Weighted cluster bounds for the spinless model with two repulsions on the two-leg ladder at n = 1/3

Spinless fermions move on an infinite one-dimensional lattice with sites A and B in each cell. Each cell's bonds, with the far end's cell offset in brackets, are of three types:
  α (legs): A–A(1), B–B(1), with t = 1, V = 4
  β (rungs): A–B, with t = 1.5, V = 4
  γ (farther pairs): A–B(1), B–A(1), with t = 0, V = 2
Each site has five bonds.

  H = Σ_bonds [−t T_ij + V n_i n_j],

with T_ij = c†_i c_j + h.c. and n_i = c†_i c_i. There are n = 1/3 fermions per site, or 2/3 per cell, and e is the ground-state energy per site. How well do clusters of 2 to 14 sites bound e from below?

Bounds are rounded outwards (lower ones down, upper ones up), and a tiny safety margin can shift even round values. Unless stated otherwise, gaps and percentages come from the printed numbers.

Single bonds. First write H as a sum of two-site operators h.
  α, 2 per cell: h = −T_12 + 4 n_1 n_2. With N = 0 to 2 fermions the lowest levels are 0, −1 and 4.
  β, 1 per cell: h = −1.5 T_12 + 4 n_1 n_2. The levels are 0, −1.5 and 4.
  γ, 2 per cell: h = 2 n_1 n_2. The levels are 0, 0 and 2.
The minima add, so e ≥ [2 × (−1) − 1.5 + 2 × (0)]/2 = −1.7500.

Upper bounds come from trial states. Uncorrelated sites, filled at random, have energy 8/9. A Hartree–Fock state in a tripled cell (densities that differ by up to 0.38 on equivalent sites) gives e ≤ −0.2318. Matrix-product states of bond dimension 16, 40 and 100 give e ≤ −0.2711, −0.2719 and −0.2720. A gap is the distance from a lower bound to −0.2720, relative to the energy 8/9 + 0.2720 ≈ 1.1609 gained over the uncorrelated sites.

Anderson's clusters. Averaging a ground state over the lattice's symmetries keeps its energy and gives equivalent terms equal means. All sites are equivalent. So if a cluster operator h has the same total coefficient, for each type of term, as one cell of H − μ Σ n_i, then 2e − (2/3)μ = ⟨h⟩, which is at least the lowest level λ of h over all sectors of particle number. Each bound has its own best μ, and a cluster's means refer to a mixture of the lowest states of h with the right density. The table gives the lower bound on e when each total is shared equally, and when the shares are optimized. Sites are named by position, so B1 is site B of cell 1.
row | sites | shape | bonds | largest sector | equal weights | optimized | gap | seconds
(a) | A0 B0 A1 | triangle | 1α 1β 1γ | 3 | −1.2501 | −1.1667 | 77% | <0.1
(b) | A0 B0 A1 B1 | complete graph | 2α 2β 2γ | 6 | −0.5834 | −0.5834 | 27% | <0.1
(c) | A0 B0 A1 B1 A2 | five triangles | 3α 2β 3γ | 10 | −0.6492 | −0.4307 | 14% | <0.1
(d) | A0 B0 A1 B1 A2 B2 | eight triangles | 4α 3β 4γ | 20 | −0.6453 | −0.3621 | 7.8% | <0.1
(e) | A0 B0 A1 B1 A2 B2 A3 | nine triangles | 5α 3β 5γ | 35 | −0.5476 | −0.3552 | 7.2% | 0.1
(f) | A0 B0 A1 B1 A2 B2 A3 B3 | twelve triangles | 6α 4β 6γ | 70 | −0.4243 | −0.3170 | 3.9% | <0.1
(g) | A0 B0 A1 B1 A2 B2 A3 B3 A4 | 13 triangles | 7α 4β 7γ | 126 | −0.5590 | −0.3147 | 3.7% | 0.3
(h) | A0 B0 A1 B1 A2 B2 A3 B3 A4 B4 | 16 triangles | 8α 5β 8γ | 252 | −0.4655 | −0.3028 | 2.7% | 0.3
(i) | A0 B0 A1 B1 A2 B2 A3 B3 A4 B4 A5 B5 | 20 triangles | 10α 6β 10γ | 924 | −0.4301 | −0.2934 | 1.8% | 0.8
(j) | A0 B0 A1 B1 A2 B2 A3 B3 A4 B4 A5 B5 A6 B6 | 24 triangles | 12α 7β 12γ | 3432 | −0.4008 | −0.2868 | 1.3% | 3
With equal weights (c), (d), (g), (h) and (i) each lose to some smaller cluster. Optimized, (d) with 6 sites beats every equal-weight row.

Number the sites as listed, from 1. Row (a) has bonds α 13, β 12, γ 23. Its optimized weights, at μ = 0, round to
  h = −2 T_13 − 1.5 T_12 + 8 n_1 n_3 + 4 n_1 n_2 + 4 n_2 n_3 + 1.17 n_1 − 0.84 n_2 − 0.33 n_3.
With 0, 1, 2, … fermions the lowest levels are about 0.00, −2.333, 1.24, 16.00. The proved minimum gives e ≥ −2.3334/2 = −1.1667.

Row (c) has bonds α 13 24 35, β 12 34, γ 14 23 45. Its optimized weights, at μ = 3.6, round to
  h = −0.63 T_13 − 0.38 T_24 − 0.99 T_35 − 0.55 T_12 − 0.95 T_34 + 4.23 n_1 n_3 + 2.41 n_2 n_4 + 1.36 n_3 n_5 + 1.68 n_1 n_2 + 2.32 n_3 n_4 + 1.3 n_1 n_4 + 2.93 n_2 n_3 − 0.23 n_4 n_5 − 2.06 n_1 − 1.91 n_2 − 1.83 n_3 − 1.64 n_4 + 0.24 n_5.
The levels are about 0.00, −3.259, −3.266, −3.20, −0.60, 8.80. The proved minimum gives e ≥ [−3.2661 + 3.6 × 2/3]/2 ≥ −0.4331. A separate certificate, not shown, has less rounded coefficients, and its own minimum over all particle numbers gives −0.4307.

Row (d) has bonds α 13 24 35 46, β 12 34 56, γ 14 23 36 45. Its optimized weights, at μ = 3.79, round to
  h = −2(T_13 + T_24 + T_35 + T_46)/4 − 0.4(T_12 + T_56)/2 − 1.1 T_34 + 8(n_1 n_3 + n_2 n_4 + n_3 n_5 + n_4 n_6)/4 + 1.17(n_1 n_2 + n_5 n_6)/2 + 2.83 n_3 n_4 + 4(n_1 n_4 + n_2 n_3 + n_3 n_6 + n_4 n_5)/4 − 3.74(n_1 + n_2 + n_5 + n_6)/4 − 3.84(n_3 + n_4)/2.
The levels are about 0.00, −3.256, −3.254, −3.249, −2.98, 0.31, 8.42. The proved minimum gives e ≥ [−3.2558 + 3.79 × 2/3]/2 ≥ −0.3646. A separate certificate with less rounded coefficients gives −0.3621.

Row (f) has bonds α 13 24 35 46 57 68, β 12 34 56 78, γ 14 23 36 45 58 67. In its certificate, at μ = 3.67, h is the sum over rows of the coefficient times the average of the operators.
operators | equal share | mean at equal shares (uncertified) | optimized coefficient, rounded
T_ij on α bonds, total −2:
  T_13, T_24, T_57, T_68 | 2/3 | 0.23 | −0.92
  T_35, T_46 | 1/3 | 0.35 | −1.08
T_ij on β bonds, total −1.5:
  T_12, T_78 | 1/2 | 0.84 | −0.41
  T_34, T_56 | 1/2 | 0.44 | −1.09
n_i n_j on α bonds, total 8:
  n_1 n_3, n_2 n_4, n_5 n_7, n_6 n_8 | 2/3 | 0.05 | 4.98
  n_3 n_5, n_4 n_6 | 1/3 | 0.01 | 3.02
n_i n_j on β bonds, total 4:
  n_1 n_2, n_7 n_8 | 1/2 | 0.0001 | 0.91
  n_3 n_4, n_5 n_6 | 1/2 | 0.0002 | 3.09
n_i n_j on γ bonds, total 4:
  n_1 n_4, n_2 n_3, n_5 n_8, n_6 n_7 | 2/3 | 0.11 | 2.65
  n_3 n_6, n_4 n_5 | 1/3 | 0.02 | 1.35
n_i, total −7.34:
  n_1, n_2, n_7, n_8 | 1/2 | 0.43 | −2.25
  n_3, n_4, n_5, n_6 | 1/2 | 0.23 | −5.09
The levels are about 0.00, −2.39, −3.082, −3.081, −2.84, −2.02, −0.20, 3.19, 8.66. The proved minimum gives e ≥ [−3.0824 + 3.67 × 2/3]/2 ≥ −0.3179. A separate certificate with less rounded coefficients gives −0.3170. Equal weights let ⟨T_12⟩ exceed ⟨T_34⟩ by 0.40, and the optimum brings both to about 0.45.

Reweighting (f) gains 0.1073, or 70% of its gap at equal weights. By the unrounded bounds of separate runs, reweighting only T_ij gives 63% of that gain, only n_i gives 39% and only n_i n_j gives 35%. Reweighting all but T_ij gives 88%, all but n_i gives 98% and all but n_i n_j gives 85%.

The gap 0.0450 of (f) splits among the terms of H by the difference of their uncertified means:
term | coefficient per site | mean in the bound | in the best trial state | part of the gap
T_ij on α bonds | −1 | 0.4055 | 0.2929 | 0.113
T_ij on β bonds | −0.75 | 0.4451 | 0.5824 | −0.103
n_i n_j on α bonds | 4 | 0.0322 | 0.0533 | 0.084
n_i n_j on β bonds | 2 | 0.0407 | 0.0102 | −0.061
n_i n_j on γ bonds | 2 | 0.1061 | 0.1121 | 0.012

Result: −0.2868 ≤ e ≤ −0.2720, a gap of 1.3%. The lower bound comes from row (j), by a separate certificate that is not shown. The best mean-field energy found, −0.2318, is too high by 0.0402 to 0.0550.